Ground-state conditions that use the Hamiltonian: 8 electrons in 6 orbitals of isodiazene with its N1–H4 bond stretched to 1.45 Å

Isodiazene (H₂N₂, SMILES [NH2+]=[N-], with its heavy atoms numbered from the left), with its N1–H4 bond stretched from 1.06 to 1.45 Å. It lies in the xy plane. Bond lengths in Å: N1–N2 1.19. We keep 8 electrons in 6 delocalized RHF/6-31G orbitals, named by their main parts, and freeze the other 8. Filled in the mean field: 1 = σ(N1–H4) − sp(N2), 2 = σ(N1–H4) + sp(N2) + p(N2), 3 = πz(N1–N2), 4 = σ(N1–H4) − p(N2). Empty: 5 = πz*(N1–N2), 6 = σ*(N1–H4).

H = Σ h_pq E_pq + ½ Σ (pq|rs)(E_pq E_rs − δ_qr E_ps), where E_pq = a_p†a_q + b_p†b_q, and a and b annihilate up and down electrons. Our bounds are for this finite model, defined by these rounded integrals, with h_pq = h_qp, (pq|rs) = (qp|rs) = (rs|pq) and all others zero. Repulsion integrals under 15 were replaced by their mean field. All energies are in millihartree.
h11 = −3745, h22 = −3615, h33 = −3608, h44 = −3281, h55 = −3542, h66 = −2732, h12 = 138, h14 = 189, h16 = −241, h24 = 280, h26 = −325, h35 = 196, h46 = −450
(11|11) = 538, (11|22) = 474, (11|33) = 438, (11|44) = 471, (11|55) = 529, (11|66) = 386, (22|22) = 491, (22|33) = 438, (22|44) = 445, (22|55) = 488, (22|66) = 423, (33|33) = 564, (33|44) = 392, (33|55) = 514, (33|66) = 425, (44|44) = 487, (44|55) = 484, (44|66) = 378, (55|55) = 626, (55|66) = 375, (66|66) = 554
(12|12) = 152, (13|13) = 27, (14|14) = 91, (15|15) = 66, (16|16) = 65, (23|23) = 25, (24|24) = 89, (25|25) = 40, (26|26) = 83, (35|35) = 145, (36|36) = 15, (45|45) = 20, (46|46) = 96
(11|12) = −72, (11|14) = −69, (11|24) = −38, (11|26) = 47, (11|35) = −56, (11|46) = 89, (22|12) = −28, (22|16) = 38, (22|24) = −50, (22|26) = 31, (22|35) = −19, (22|46) = 56, (33|12) = 41, (33|16) = 73, (33|24) = −19, (33|26) = 91, (33|35) = 71, (33|46) = 60, (44|12) = −59, (44|14) = −45, (44|24) = −62, (44|35) = −69, (44|46) = 67, (55|12) = −80, (55|14) = −58, (55|16) = 26, (55|24) = −78, (55|26) = 51, (55|35) = −69, (55|46) = 110, (66|12) = 107, (66|14) = 51, (66|16) = 35, (66|24) = 56, (66|26) = 25, (66|35) = 76, (66|46) = −51
(12|14) = 53, (12|16) = 44, (12|24) = 75, (12|26) = 33, (12|35) = 110, (12|46) = −62, (13|15) = −21, (13|25) = 27, (14|16) = 28, (14|26) = −19, (14|35) = 45, (14|46) = −52, (15|23) = 31, (15|25) = −36, (16|26) = 57, (16|35) = 53, (16|46) = 23, (24|35) = 56, (24|46) = −62, (26|35) = 50, (26|46) = 44, (35|46) = −38

We want to raise a lower bound on the energy E of the lowest singlet by using that it is an eigenstate, and not just any state. The variational 2-RDM (two-electron reduced density matrix) lower bound, or bootstrap, is a semidefinite program. Its unknowns are the one- and two-body moments (expectation values), and it minimizes ⟨H⟩ under conditions that the true state meets. The moments that it finds, the minimizer, need not be those of any state. They can be taken real, and averaged over spin rotations and the changes of orbitals' signs that leave H unchanged. They obey the sum rules ⟨N⟩ = 8, ⟨E_pq N⟩ = 8⟨E_pq⟩ and ⟨S²⟩ = 0, with ⟨b_p†a_q S₊⟩ = 0 since S₊ = Σ a_p†b_p annihilates a singlet. The usual conditions are ⟨O†O⟩ ≥ 0 for every O that removes two electrons (the P condition), adds two (Q) or moves one (G), and each splits into a singlet and a triplet block by the spin of O. We first tried the removal, attachment and spin-flip conditions below on top of P, Q and G, with thresholds just under the exact ones, but together they closed under 1% of the gap. So, to give them more to do, we start with Q and G alone. At each step we try further conditions, going on to larger ones, up to a limit, if none gains much. We shortlist them by their results, and from that list keep the cheapest that gains at least two thirds as much as the best.

For orbital 1, say, α1 = a1†a1, β1 = b1†b1, α1′ = 1 − α1, n1 = E11, m1 = 2 − n1, S1 is its spin, and z1 and d1 project on zero and double occupation. A configuration lists the number of electrons in each orbital. The upper bound comes from a trial state, here the lowest singlet eigenvector, at −16643.500. Its main configurations, with their weights rounded down, are 222200 88.2%, 222002 2.2%, 220220 1.5%, 221111 1.4%, 222101 1.2%, 221210 0.77%. Numbers are computed in floating point unless they are called proved. Proved bounds are rounded outwards. Unproved energies and gains can be off by 1 in their last digit, as we round them so that they add up. Working uses the printed numbers, an expectation value given without working uses the unrounded moments, and a 0 may be a small number rounded.

If O takes the state into sectors whose energies are all at least E + Δ, then ⟨O†[H, O]⟩ ≥ Δ⟨O†O⟩. With O a combination of single annihilators (removal) or creators (attachment), this is a matrix condition on the two-body moments, as in the extended Koopmans theorem. For spin flips, O is a combination of the a_p†b_q, and we add the same inequality for O†, which cancels the three-body terms.

We need proved thresholds Δ. The trial state proves E ≤ −16643.500, and P, Q and G prove these bounds on the neighbouring sectors, all rounded outwards.
Removing an electron gives a doublet, at least −16337.275. So removal energies are at least −16337.275 − (−16643.500) ≥ 306.
Adding an electron gives a doublet, at least −16448.608. So attachment energies are at least −16448.608 − (−16643.500) ≥ 194.
Flipping a spin gives a triplet, at least −16567.572. So spin-flip energies are at least −16567.572 − (−16643.500) ≥ 75.

Step 1. Q and G give −16650.094, which leaves a gap of 6.594. We show a few of the moments, rounded, in units of 10⁻⁴. We mostly pick ones that differ a lot from the trial state's, or that a test below depends on.
moment | meaning | trial state | minimizer
m3 | holes in πz(N1–N2) | 746 | 881
n5 | electrons in πz*(N1–N2) | 866 | 1140
m3n5 | holes in πz(N1–N2) times electrons in πz*(N1–N2) | 1090 | 1321
S5·S6 | spin correlation of πz*(N1–N2) and σ*(N1–H4) | −8 | −191
E53 | an electron from πz(N1–N2) to πz*(N1–N2) | −1330 | −1372
E53² | a pair from πz(N1–N2) to πz*(N1–N2) | −2530 | −2748
E54² | a pair from orbital 4 to πz*(N1–N2) | −581 | −1305
Against the trial state, the minimizer changes the terms of H that move no electrons by +9.58. Among the others, it saves most on moving an electron from πz(N1–N2) to πz*(N1–N2) (−3.29), then a pair from πz(N1–N2) to πz*(N1–N2) (−3.15), then a pair from orbital 4 to σ*(N1–H4) (−1.60).

The largest Δ at which each condition holds in the trial state is 361 for removal, 236 for attachment and 108 for spin flips, and in the minimizer 364, 243 and 15. That leaves out the eigenvectors of the right-hand side's matrix with eigenvalues under 0.0001.

At each step we search separately for broken removal, attachment and spin-flip inequalities, and reserve up to two numbered tests for them in this step, and up to one in each later step, even if other kinds of test promise more. To find the other numbered tests, we scan thousands of simple inequalities at the minimizer, and pick a few that it breaks, favouring short ones with a large estimated gain.

(1) This tests the energy of flipping a spin in πz(N1–N2) and πz*(N1–N2), with O = a3†b3 + a5†b5. We write out the commutator's largest terms, with the moments as plain numbers, and add the others last.
⟨[O†, [H, O]]⟩ = ⟨48 E21n5 − 72 E52E13 − (248/3) E51E23 + 96 E51E25 + 40 S3·S6 + (320/3) S2·S5 − (124/3) E21E53 + …⟩ = 48(−0.0049) − 72(−0.0028) − (248/3)(−0.0018) + 96(0.0014) + 40(0.003) + (320/3)(0.0009) − (124/3)(0.0019) + (−0.01) ≈ 0.38
⟨O†O + OO†⟩ = ⟨m3 + n5 − 2 z3 − 2 d5 + (8/3) S3·S5⟩ = 0.0229
With Δ = 75, ⟨[O†, [H, O]]⟩ − Δ⟨O†O + OO†⟩ = 0.38 − 75(0.0229) ≈ −1.34, which is impossible. The trial state gives 0.1.

Erdahl's T1 condition is ⟨O†O + OO†⟩ ≥ 0 for any sum O of products of three annihilators. The three-body terms cancel.
(2) This tests the amplitude for moving a pair from orbital 4 to πz*(N1–N2) with the T1 operators u = a3a5b5, v = a1b1a3 and w = a3a4b4, writing (u,v) for ⟨u†v + vu†⟩.
(u,u) = ⟨α3α5β5 + α3′α5′β5′⟩ = ⟨α3′ − α3′α5 − α3′β5 + α5β5⟩ = 441 − 441 − 220 + 232 = 12
(v,v) = ⟨α1β1α3 + α1′β1′α3′⟩ = ⟨1 − α1′ − β1′ − α3′ + α1′β1′ + α1′α3′ + β1′α3′⟩ = 10000 − 130 − 130 − 441 + 55 + 22 + 25 = 9401
(w,w) = ⟨α3α4β4 + α3′α4′β4′⟩ = ⟨1 − α3′ − α4′ − β4′ + α3′α4′ + α3′β4′ + α4′β4′⟩ = 10000 − 441 − 568 − 568 + 62 + 78 + 338 = 8901
(u,v) = ⟨a5†b5†b1a1⟩ = −520
(u,w) = ⟨a5†b5†b4a4⟩ = −653
(v,w) = ⟨a4†b4†b1a1⟩ = 104
For O = 17u + v + w, (O,O) = 289(12) + 9401 + 8901 + 34(−520) + 34(−653) + 2(104) = −17904, which is impossible. The trial state gives 10418. Mixing in 17904/28322 ≈ 63% of the trial state would repair it, so alone it can close at most that much of the gap.

T2 is like T1, but for products of a creator followed by two annihilators. Three sets in braces give the orbitals for each of O's three factors.
A condition's cost is its number of Lagrange multipliers: one for an equation or inequality, and r(r + 1)/2 for each spin block with r rows, which makes 2034 for P, Q and G. Its least eigenvalue is that of its matrix at the current minimizer, in the moments' units, with a row for each distinct product of operators. Its gain is the rise in the bound when we add it and solve again.
condition | cost | least eigenvalue | gain
(1) alone | 1 | – | 0.305
(2) alone | 1 | – | 0.224
(2) with any coefficients | 6 | −63 | 0.226
T2 on {3,5}†{3}{5} | 13 | −12 | 0.088
attachment energies ≥ 194 | 21 | – | 0.000
removal energies ≥ 306 | 21 | – | 0.000
triplet P | 120 | 56 | 0.000
singlet P | 231 | −112 | 1.125
spin-flip energies ≥ 75 | 666 | – | 0.345
We keep singlet P, and the gap falls to 5.469.

Step 2.
moment | meaning | trial state | minimizer
n5 | electrons in πz*(N1–N2) | 866 | 1052
z3 | πz(N1–N2) empty | 174 | 216
S3·S5 | spin correlation of πz(N1–N2) and πz*(N1–N2) | −298 | −344
S5·S6 | spin correlation of πz*(N1–N2) and σ*(N1–H4) | −8 | −65
E53 | an electron from πz(N1–N2) to πz*(N1–N2) | −1330 | −1369

(3) This tests the amplitude for moving two electrons from orbital 4 and πz*(N1–N2) to πz(N1–N2) and σ*(N1–H4) with the T2 operators u = b3†a3a5, v = b5†a3a5 and w = b4†a3a6.
(u,u) = ⟨α3β3′α5 + α3′β3α5′⟩ = ⟨α3′ − α3′β3′ − α3′α5 + β3′α5⟩ = 443 − 216 − 443 + 214 = −2, which is already impossible
(v,v) = ⟨α3α5β5′ + α3′α5′β5⟩ = ⟨α5 − α3′α5 + α3′β5 − α5β5⟩ = 526 − 443 + 214 − 276 = 21
(w,w) = ⟨α3β4′α6 + α3′β4α6′⟩ = ⟨α3′ − α3′β4′ − α3′α6 + β4′α6⟩ = 443 − 89 − 111 + 347 = 590
(u,v) = ⟨b5†b3α3′ − b5†b3α5⟩ = 151 − 144 = 7
(u,w) = ⟨−a6†b3†b4a5⟩ = −39
(v,w) = ⟨−a6†b5†b4a5⟩ = 27
For O = 12u − 4v + w, (O,O) = 144(−2) + 16(21) + 590 − 96(7) + 24(−39) − 8(27) = −1186, which is impossible. The trial state gives 230. So alone it can close at most 1186/1416 ≈ 84% of the gap.

Braces limit O to some orbitals. Doublet or quartet limits O to that spin. We can ask that a few orbitals have a positive reduced density matrix, with only the electron numbers and spins that the other orbitals can complete. Its higher moments are new unknowns, shared with any other condition on those orbitals. The stability condition is ⟨[O†, [H, O]]⟩ ≥ 0 for every combination O of the E_pq, which keeps N and S and so can't lower the energy. A density matrix has a row for each allowed state. Higher moments are chosen to make the least eigenvalue as large as possible, even where kept conditions share them.
To search for good orbitals for a type of condition, we estimate the gains of many choices, solve with up to three of the most promising, and list the best. Other candidates may just take the orbitals of a numbered test. In all we solve with 41 conditions, and list 12. From a long list like this one we also drop some at random, but never the best of all.
condition | cost | least eigenvalue | gain
(3) alone | 1 | – | 0.069
attachment energies ≥ 194 | 21 | – | 0.000
removal energies ≥ 306 | 21 | – | 0.000
T2 on {3,4,5}†{3}{5,6} | 99 | −7.4 | 0.071
triplet P | 120 | 49 | 0.000
T2 on {3}†{3,5}{1,2,4,6} | 172 | −21 | 0.127
density matrix of {1,2,4,6} | 507 | −1.7 | 0.851
stability condition | 666 | – | 0.000
spin-flip energies ≥ 75 | 666 | – | 0.000
T1 on {1,2,4,5,6} | 875 | −30 | 0.589
density matrices of {1,2,4,6} and {2,3,4,5} | 1014 | −1.7 | 1.890
quartet T2 on {2,3,4,5}†{1,3,4,5,6}{2,3,4,5,6} | 1830 | −34 | 1.397
The last addition has cut the gain of spin-flip energies ≥ 75 from 0.345 to 0.000. We keep the density matrices of {1,2,4,6} and {2,3,4,5}, and the gap falls to 3.579.

Step 3.
moment | meaning | trial state | minimizer
m3 | holes in πz(N1–N2) | 746 | 854
n5 | electrons in πz*(N1–N2) | 866 | 971
n6 | electrons in σ*(N1–H4) | 1323 | 1441
E53 | an electron from πz(N1–N2) to πz*(N1–N2) | −1330 | −1371
E53² | a pair from πz(N1–N2) to πz*(N1–N2) | −2530 | −2729

We solve with 15 conditions, and list 11.
condition | cost | least eigenvalue | gain
attachment energies ≥ 194 | 21 | – | 0.000
removal energies ≥ 306 | 21 | – | 0.000
triplet P | 120 | 39 | 0.000
density matrices of {1,2,3}, {1,2,5}, {1,3,4} and {1,3,5} | 364 | −0.27 | 0.029
density matrix of {1,2,3,5} | 507 | −0.32 | 0.131
spin-flip energies ≥ 75 | 666 | – | 0.000
T2 on {1,2,4,6}†{3,5}{2,4,6} | 1476 | −18 | 0.398
all of T1 | 2695 | −39 | 0.636
quartet T2 on {1,2,4,5,6}†{1,3,4,5,6}{2,3,4,5,6} | 2850 | −31 | 0.740
T2 on {1,2,4,6}†{3,4,5}{2,3,5,6} | 3906 | −18 | 0.398
T2 on {1,2,3,4,5,6}†{3,5,6}{2,3,4,5,6} | 9486 | −36 | 0.901
We keep all of T1, and the gap falls to 2.943.

Step 4.
moment | meaning | trial state | minimizer
m3 | holes in πz(N1–N2) | 746 | 841
n5 | electrons in πz*(N1–N2) | 866 | 973
m3n5 | holes in πz(N1–N2) times electrons in πz*(N1–N2) | 1090 | 1244
E53 | an electron from πz(N1–N2) to πz*(N1–N2) | −1330 | −1383
E53² | a pair from πz(N1–N2) to πz*(N1–N2) | −2530 | −2696
Against the trial state, the minimizer changes the terms of H that move no electrons by +8.53. Among the others, it saves most on moving an electron from πz(N1–N2) to πz*(N1–N2) (−3.15), then a pair from πz(N1–N2) to πz*(N1–N2) (−2.41), then two electrons from orbital 1 and πz(N1–N2) to πz*(N1–N2) and σ*(N1–H4) (−1.32).

condition | cost | least eigenvalue | gain
removal energies ≥ 306 | 21 | – | 0.000
attachment energies ≥ 194 | 21 | – | 0.000
triplet P | 120 | 26 | 0.000
density matrices of {1,2,3}, {1,2,5}, {1,3,4} and {1,3,5} | 364 | −0.12 | 0.053
spin-flip energies ≥ 75 | 666 | – | 0.000
T2 on {1,2,3,4,5,6}†{3,5}{1,2,3,4,5,6} | 8745 | −25 | 1.204
T2 on {1,2,3,4,5,6}†{3,5,6}{2,3,4,5,6} | 9486 | −17 | 0.629
We keep T2 on {1,2,3,4,5,6}†{3,5}{1,2,3,4,5,6}, and the gap falls to 1.739.

Step 5.
moment | meaning | trial state | minimizer
m3 | holes in πz(N1–N2) | 746 | 801
n5 | electrons in πz*(N1–N2) | 866 | 931
n6 | electrons in σ*(N1–H4) | 1323 | 1378
E53 | an electron from πz(N1–N2) to πz*(N1–N2) | −1330 | −1387
E61E53 | electrons from orbital 1 to σ*(N1–H4) and from πz(N1–N2) to πz*(N1–N2) | −1585 | −1651

condition | cost | least eigenvalue | gain
removal energies ≥ 306 | 21 | – | 0.000
attachment energies ≥ 194 | 21 | – | 0.000
triplet P | 120 | 34 | 0.000
density matrices of {1,2,3}, {1,2,5}, {1,3,4} and {1,3,5} | 364 | 0.03 | 0.002
spin-flip energies ≥ 75 | 666 | – | 0.000
all of T2 | 27531 | −16 | 0.900
We keep all of T2, and the gap falls to 0.839.

How much does the threshold matter? The least spin-flip energy, from the sectors' lowest eigenvalues, is 104.0. We impose the spin-flip condition with several thresholds, valid or not.
Δ | bound at the start | with our other additions
−125 | −16650.094 | −16644.339
75 | −16649.749 | −16644.339
113 | −16649.475 | −16644.313
138 | −16645.829 | −16639.254
208 | over 100 above the trial state | over 100 above the trial state
From Δ = 138 on, a result lies above the trial state's −16643.500. So a threshold that is only guessed can give a false bound.

T2′ extends T2 by letting each of its two squares add its own single annihilators, on any of the same orbitals, to O.
Our five additions cost 40216. Leaving out each addition in turn would lose 0.000, 0.005, 0.009, 0.000 and 0.900. So T2 on {1,2,3,4,5,6}†{3,5}{1,2,3,4,5,6}, for one, could now be dropped. For comparison, P, Q and G leave 5.469 alone, or 0.853 with all of T2′.

For the conditions that we kept, the Lagrange multipliers write H as a constant plus terms with nonnegative expectation values (a sum-of-squares certificate, too long to print). Rounding them and the trial state, checking in exact arithmetic and rounding the result outwards proves −16644.340 ≤ E ≤ −16643.500.
Evaluating the certificate in the trial state shows where the remaining gap is, rounded so as to add up: 0.010 in Q, 0.028 in the density matrices of {1,2,4,6} and {2,3,4,5}, 0.020 in all of T1 and 0.781 in all of T2. The other conditions have under 0.001 each.